Proving Temple's hypothesis for ¹A₁, ³B₂ and ¹B₂ in Li₂H₂⁶⁺ (R × 2R rectangle, R = 1.25 bohr)

Two electrons move in the continuum around fixed nuclei: Li(1), H(1), H(2) and Li(2) go round a rectangle, whose side Li(1)–H(1) is R and whose side H(1)–H(2) is 2R, where R = 1.25. In atomic units Ĥ = h₁ + h₂ + 1/r₁₂, with h = −∇²/2 − 3/r_Li(1) − 1/r_H(1) − 1/r_H(2) − 3/r_Li(2). Energies omit the nuclear repulsion, 2·3/1.25 + 1/2.5 + 9/2.5 + 2·3/2.795 ≈ 10.947. The point group is C2v, with Li(1) at (0, −1.25, −0.31), H(1) at (0, −1.25, 0.94), H(2) at (0, 1.25, 0.94) and Li(2) at (0, 1.25, −0.31). In each of the sectors ¹A₁ (totally symmetric), ³B₂ (transforming like y) and ¹B₂, the levels are E₀ ≤ E₁ ≤ …, with each multiplet counted once. How much repulsion must a bound on E₁ keep for Temple's inequality to bound E₀?

Bounds are rounded outwards (lower ones and ρ down, upper ones up). Gaps and widths come from the printed numbers, and the gaps are rounded up.

For a normalized ψ of K symmetrized correlated Gaussians, λ = ⟨Ĥ⟩ is an upper bound and r = (Ĥ − λ)ψ is the residual. If λ < ρ ≤ E₁, then (Ĥ − E₀)(Ĥ − ρ) ≥ 0, which gives Temple's E₀ ≥ λ − ‖r‖²/(ρ − λ). Even with half its kinetic energy, h is certified to stay above −14. So with T the electrons' kinetic energy and any s > 0, Ĥ + c ≥ (T + s)/2 for c = 28 + s/2. Dividing the product by Ĥ + c discounts the residual's short wavelengths, and gives the weighted bound E₀ ≥ λ − μ(ρ + c)/(ρ − λ) for a certified μ ≥ 2⟨r|(T + s)⁻¹|r⟩. Both norms are rounded up far enough to cover the rounding of λ.

The states of h below −1.81 are counted by the eigenvalues above 1 of its Birman–Schwinger kernel. Expanding that in 1540 Sturmians, with a bound on the rest, shows that eigenvalue number 21 is at most 0.974, so there are only 20: 8×a₁ + 6×b₂ + 4×b₁ + 2×a₂. Gaussian orbitals |i⟩ approximate those, and a₂ + 2×a₁ + 3×b₂ + b₁ more allow for correlation. Bounds on their residuals prove h ≥ Σ eᵢ|i⟩⟨i| − 1.81(1 − P), where P projects on all 27. These are the main ones used below, with their radius about the centre of charge, their mean inverse distance from each kind of centre (which shows where they sit) and their e:

orbital | √⟨r²⟩ | ⟨1/r_Li(1)⟩ | ⟨1/r_H(1)⟩ | e
1a₁ | 1.37 | 1.67 | 0.60 | −6.910
1b₂ | 1.39 | 1.71 | 0.60 | −6.855
2a₁ | 1.40 | 0.75 | 0.81 | −4.045
3a₁ | 1.55 | 0.71 | 0.63 | −3.655
2b₂ | 1.8 | 0.68 | 0.97 | −3.606
4a₁ | 2.2 | 0.60 | 0.45 | −2.929
3b₂ | 2.4 | 0.62 | 0.45 | −2.768
4b₂ | 2.0 | 0.69 | 0.48 | −2.436
7a₁ | 2.7 | 0.46 | 0.44 | −2.133

Without repulsion a configuration has its bare energy, the sum of its e. A state with an electron outside P is only known to lie above −6.910 − 1.81 = −8.720, a ceiling on every bound from these orbitals. Bazley's projection restores part of the repulsion: by Cauchy–Schwarz, 1/r₁₂ is at least the operator that is (Q r₁₂ Q)⁻¹ on a set Q of configurations and 0 elsewhere, so that replacement lowers every level. A bound is set either by an eigenvalue of the matrix inside Q or by something left outside. Q starts from the lowest two configurations. Each later step adds the lowest one outside if that holds the bound down, and otherwise the one that gains most at that step. The first few give a certificate: with their bare energies D on a diagonal and a rounded matrix M ≥ Q r₁₂ Q, completing squares in D + M⁻¹ − x leaves as many negative ones as there are eigenvalues below x. That is done with the exact M⁻¹ and shown rounded, without terms under 0.0005, and rounding M and x can leave it a little below the table's row for the same configurations. The conclusions use each table's last row, and not these short certificates. Each table also shows how far below λ the two bounds on E₀ fall with that ρ, rounded up.

¹A₁ has 10·11/2 (a₁⊗a₁) + 9·10/2 (b₂⊗b₂) + 5·6/2 (b₁⊗b₁) + 3·4/2 (a₂⊗a₂) = 121 configurations. With K = 256 (100 s), λ = −13.3561979, ‖r‖² = 0.311, s = 5, c = 30.5 and μ = 1.28×10⁻⁶.

added to Q | its bare energy | ρ set by | ρ | ρ − λ | Temple gap | weighted gap
nothing |  | (1b₂)² | −13.710 | −0.3538021 | no bound | no bound
(1a₁)² | −6.910 − 6.910 = −13.820 | Q's matrix | −13.205 | 0.1511979 | 2.06 | 0.0001465
(1b₂)² | −6.855 − 6.855 = −13.710 | Q's matrix | −12.406 | 0.9501979 | 0.328 | 0.0000244
1a₁ 2a₁ | −6.910 − 4.045 = −10.955 | Q's matrix | −12.388 | 0.9681979 | 0.322 | 0.0000240
1b₂ 2b₂ | −6.855 − 3.606 = −10.461 | Q's matrix | −12.378 | 0.9781979 | 0.318 | 0.0000238
1a₁ 4a₁ | −6.910 − 2.929 = −9.839 | Q's matrix | −12.369 | 0.9871979 | 0.316 | 0.0000236
1b₂ 3b₂ | −6.855 − 2.768 = −9.623 | Q's matrix | −12.358 | 0.9981979 | 0.312 | 0.0000233
all 121 |  | Q's matrix | −12.238 | 1.1181979 | 0.279 | 0.0000210

In this order it takes one configuration to lift ρ above λ. For the first three, with x = −12.391:

rows of M | rows of M⁻¹, to four decimals | diagonal of D + M⁻¹ − x
1.626  −0.895  −0.005 | 0.8852  0.4905  0.0584 | −0.5438
−0.895  1.640  −0.209 | 0.4905  0.8906  0.1029 | −0.4284
−0.005  −0.209  1.832 | 0.0584  0.1029  0.5578 | 1.9938

The quadratic form is about 1.994(v₃ + 0.029v₁ + 0.052v₂)² − 0.546(v₁ − 0.894v₂)² + 0.0019v₂². Outside Q nothing is below 1a₁ 3a₁ at −10.565, so E₁ ≥ −12.391, against the table's −12.388.

³B₂ has 10·9 (a₁⊗b₂) + 5·3 (b₁⊗a₂) = 105 configurations. With K = 128 (28 s), λ = −13.3534633, ‖r‖² = 0.479, s = 5, c = 30.5 and μ = 3.94×10⁻⁶.

added to Q | its bare energy | ρ set by | ρ | ρ − λ | Temple gap | weighted gap
nothing |  | 1b₂ 2a₁ | −10.900 | 2.4534633 | 0.196 | 0.0000315
1a₁ 1b₂ | −6.910 − 6.855 = −13.765 | 1b₂ 2a₁ | −10.900 | 2.4534633 | 0.196 | 0.0000315
1b₂ 2a₁ | −6.855 − 4.045 = −10.900 | 1a₁ 2b₂ | −10.516 | 2.8374633 | 0.169 | 0.0000278
1a₁ 2b₂ | −6.910 − 3.606 = −10.516 | 1b₂ 3a₁ | −10.510 | 2.8434633 | 0.169 | 0.0000277
1b₂ 3a₁ | −6.855 − 3.655 = −10.510 | Q's matrix | −10.389 | 2.9644633 | 0.162 | 0.0000268
1b₂ 7a₁ | −6.855 − 2.133 = −8.988 | Q's matrix | −10.385 | 2.9684633 | 0.162 | 0.0000267
2a₁ 3b₂ | −4.045 − 2.768 = −6.813 | Q's matrix | −10.382 | 2.9714633 | 0.162 | 0.0000267
all 105 |  | Q's matrix | −10.367 | 2.9864633 | 0.161 | 0.0000266

Dropping the repulsion already gives ρ > λ. For the first three, with x = −10.388:

rows of M | rows of M⁻¹, to four decimals | diagonal of D + M⁻¹ − x
2.529  −0.141  −0.044 | 0.3975  0.0327  0.0151 | −2.9795
−0.141  1.923  −0.452 | 0.0327  0.5499  0.1171 | 0.0379
−0.044  −0.452  2.135 | 0.0151  0.1171  0.4935 | 0.3655

The quadratic form is about −2.980(v₁ − 0.011v₂ − 0.005v₃)² + 0.366(v₃ + 0.321v₂)² + 0.0007v₂². Outside Q nothing is below 1b₂ 3a₁ at −10.510, so E₁ ≥ −10.51.

¹B₂ has 10·9 (a₁⊗b₂) + 5·3 (b₁⊗a₂) = 105 configurations. With K = 256 (100 s), λ = −12.0655049, ‖r‖² = 0.342, s = 5, c = 30.5 and μ = 3.06×10⁻⁶.

added to Q | its bare energy | ρ set by | ρ | ρ − λ | Temple gap | weighted gap
nothing |  | 1b₂ 2a₁ | −10.900 | 1.1655049 | 0.294 | 0.0000515
1a₁ 1b₂ | −6.910 − 6.855 = −13.765 | 1b₂ 2a₁ | −10.900 | 1.1655049 | 0.294 | 0.0000515
1b₂ 2a₁ | −6.855 − 4.045 = −10.900 | 1a₁ 2b₂ | −10.516 | 1.5495049 | 0.221 | 0.0000395
1a₁ 2b₂ | −6.910 − 3.606 = −10.516 | 1b₂ 3a₁ | −10.510 | 1.5555049 | 0.220 | 0.0000394
1b₂ 3a₁ | −6.855 − 3.655 = −10.510 | Q's matrix | −10.368 | 1.6975049 | 0.202 | 0.0000363
1b₂ 7a₁ | −6.855 − 2.133 = −8.988 | Q's matrix | −10.364 | 1.7015049 | 0.201 | 0.0000363
1a₁ 4b₂ | −6.910 − 2.436 = −9.346 | Q's matrix | −10.361 | 1.7045049 | 0.201 | 0.0000362
all 105 |  | Q's matrix | −10.347 | 1.7185049 | 0.200 | 0.0000359

Dropping the repulsion already gives ρ > λ. For the first three, with x = −10.366:

rows of M | rows of M⁻¹, to four decimals | diagonal of D + M⁻¹ − x
0.738  −0.155  −0.087 | 1.3962  0.1433  0.0939 | −2.0028
−0.155  1.855  −0.526 | 0.1433  0.5951  0.1552 | 0.0611
−0.087  −0.526  2.097 | 0.0939  0.1552  0.5197 | 0.3697

The quadratic form is about −2.003(v₁ − 0.072v₂ − 0.047v₃)² + 0.374(v₃ + 0.433v₂)² + 0.0012v₂². Outside Q nothing is below 1b₂ 3a₁ at −10.510, so E₁ ≥ −10.51.

Below, E₀ is enclosed by λ and the smallest gap. Separate Ritz calculations bound E₁ from above. The width of E₀'s enclosure is given relative to the ionization energy (the ion's ground energy, from a separate trial function, less this level's upper bound: −6.909 + 13.356 = 6.447 for ¹A₁, −6.909 + 13.353 = 6.444 for ³B₂, −6.909 + 12.065 = 5.156 for ¹B₂).

sector | leading configurations of E₀ → E₁ (uncertified) | E₀ | width | E₁ | E₁ − E₀
¹A₁ | (1a₁)² (54%) → (1b₂)² (52%) | [−13.3562189, −13.3561979] | 0.00033% | [−12.238, −12.042] | [1.118, 1.315]
³B₂ | 1a₁ 1b₂ (over 99%) → 1b₂ 2a₁ (84%) | [−13.3534899, −13.3534633] | 0.00041% | [−10.367, −10.354] | [2.986, 3.000]
¹B₂ | 1a₁ 1b₂ (96%) → 1b₂ 2a₁ (68%) | [−12.0655408, −12.0655049] | 0.00070% | [−10.347, −10.325] | [1.718, 1.741]

The second Ritz value of ψ's Gaussians, −10.318 in ³B₂ and −10.259 in ¹B₂, is above E₁ and would be a false ρ. The lowest triplet is ³B₂, as the same methods give ³A₁ ≥ −10.416, ³B₁ ≥ −9.809 and ³A₂ ≥ −9.758.